Frustrating spins 1 on a 9-site fragment of the face-centred cubic lattice

All 9 sites have spin s = 1. H = Σ J Sᵢ·Sⱼ over 17 bonds:
J = 4 on 2–6, 3–7, 4–6, 6–7, 6–9, 8–9
J = 1 on 1–2, 1–4, 2–3, 2–5, 4–5, 4–8
J = x on 1–5, 2–4, 3–6, 6–8, 7–9
As x rises from 0, bound the first point x* at which the ground state's total spin changes.

Bounds are rounded outwards (lower ones down, upper ones up), and the intercepts and slopes of the states' lines are rounded up. Percentages come from the printed bounds.

Write H = A + xB. For x ≤ 0, Lieb–Mattis applies to the sublattices {1,3,5,6,8} and {2,4,7,9}, of spins 5×1 = 5 and 4×1 = 4, so S = 1. Let E be the lowest energy with S = 1, and F that of the other 9 sectors. Certified diagonalization (0.4 s) gives, at x = 0:
S | multiplets | energy ≥ | slope ⟨B⟩ ≤
0 | 232 | −37.586 | 2.417
1 | 603 | −39.325 | 4.425
2 | 750 | −37.248 | 4.472
3 | 672 | −34.070 | 4.481
4 | 468 | −29.712 | 4.364
The 5 sectors left out have energy ≥ −24.092.

Split B into solvable pieces, with S(…) summing spins:
  S₆·S(3,8) ≥ −1×(2 + 1) = −3
  S₁·S₅ ≥ −1×(1 + 1) = −2
  S₂·S₄ ≥ −1×(1 + 1) = −2
  S₇·S₉ ≥ −1×(1 + 1) = −2
So B ≥ −3 − 2 − 2 − 2 = −9. By Weyl, F ≥ −37.586 − 9x while E's state at x = 0 gives E ≤ −39.324 + 4.425x, so x* ≥ 1.738/13.425 ≥ 0.129.

E and F are concave, so they lie above their chords and below their states' lines ⟨A⟩ + x⟨B⟩. The spin holds while one of E's lines is under F's chords, and has changed once one of F's lines is under E's chords. A coarse scan first finds the spin changed at x = 1, so start there.
x = 1: E ≥ −35.095 with line −39.069 + 3.976x, and F ≥ −35.374 (S = 0) with line −37.315 + 1.942x.
  −39.069 + 3.976x minus F's chord is −1.483 at 0 and 0.281 at 1, so x* ≥ 1×1.483/1.764 ≥ 0.840.
  −37.315 + 1.942x minus E's chord is 2.01 at 0 and −0.278 at 1, so x* ≤ 1×2.01/2.288 ≤ 0.879.
x = 0.85: E ≥ −35.698 with line −39.155 + 4.069x, and F ≥ −35.673 (S = 0) with line −37.407 + 2.041x.
  [0, 0.85] is safe: at worst, at 0.85, −35.696 < −35.673.
  −39.155 + 4.069x minus F's chord is −0.02335 at 0.85 and 0.288 at 1, so x* ≥ 0.85 + 0.15×0.02335/0.31135 ≥ 0.8612.
  −37.407 + 2.041x minus E's chord is 0.02585 at 0.85 and −0.271 at 1, so x* ≤ 0.85 + 0.15×0.02585/0.29685 ≤ 0.8631.

So 0.8612 ≤ x* ≤ 0.8631. The width is 0.22% of the lower end, and Weyl's bound reached 15% of that end. To first order in x, S = 0 would cross at (−37.586 + 39.325)/(4.425 − 2.417) ≈ 0.866. Classical spins start to cant near 1.00. Further diagonalization finds a ground state with S = 0 at x = 0.865, 1, 1.5, 2, 3 and 5; S = 1 at x = 10.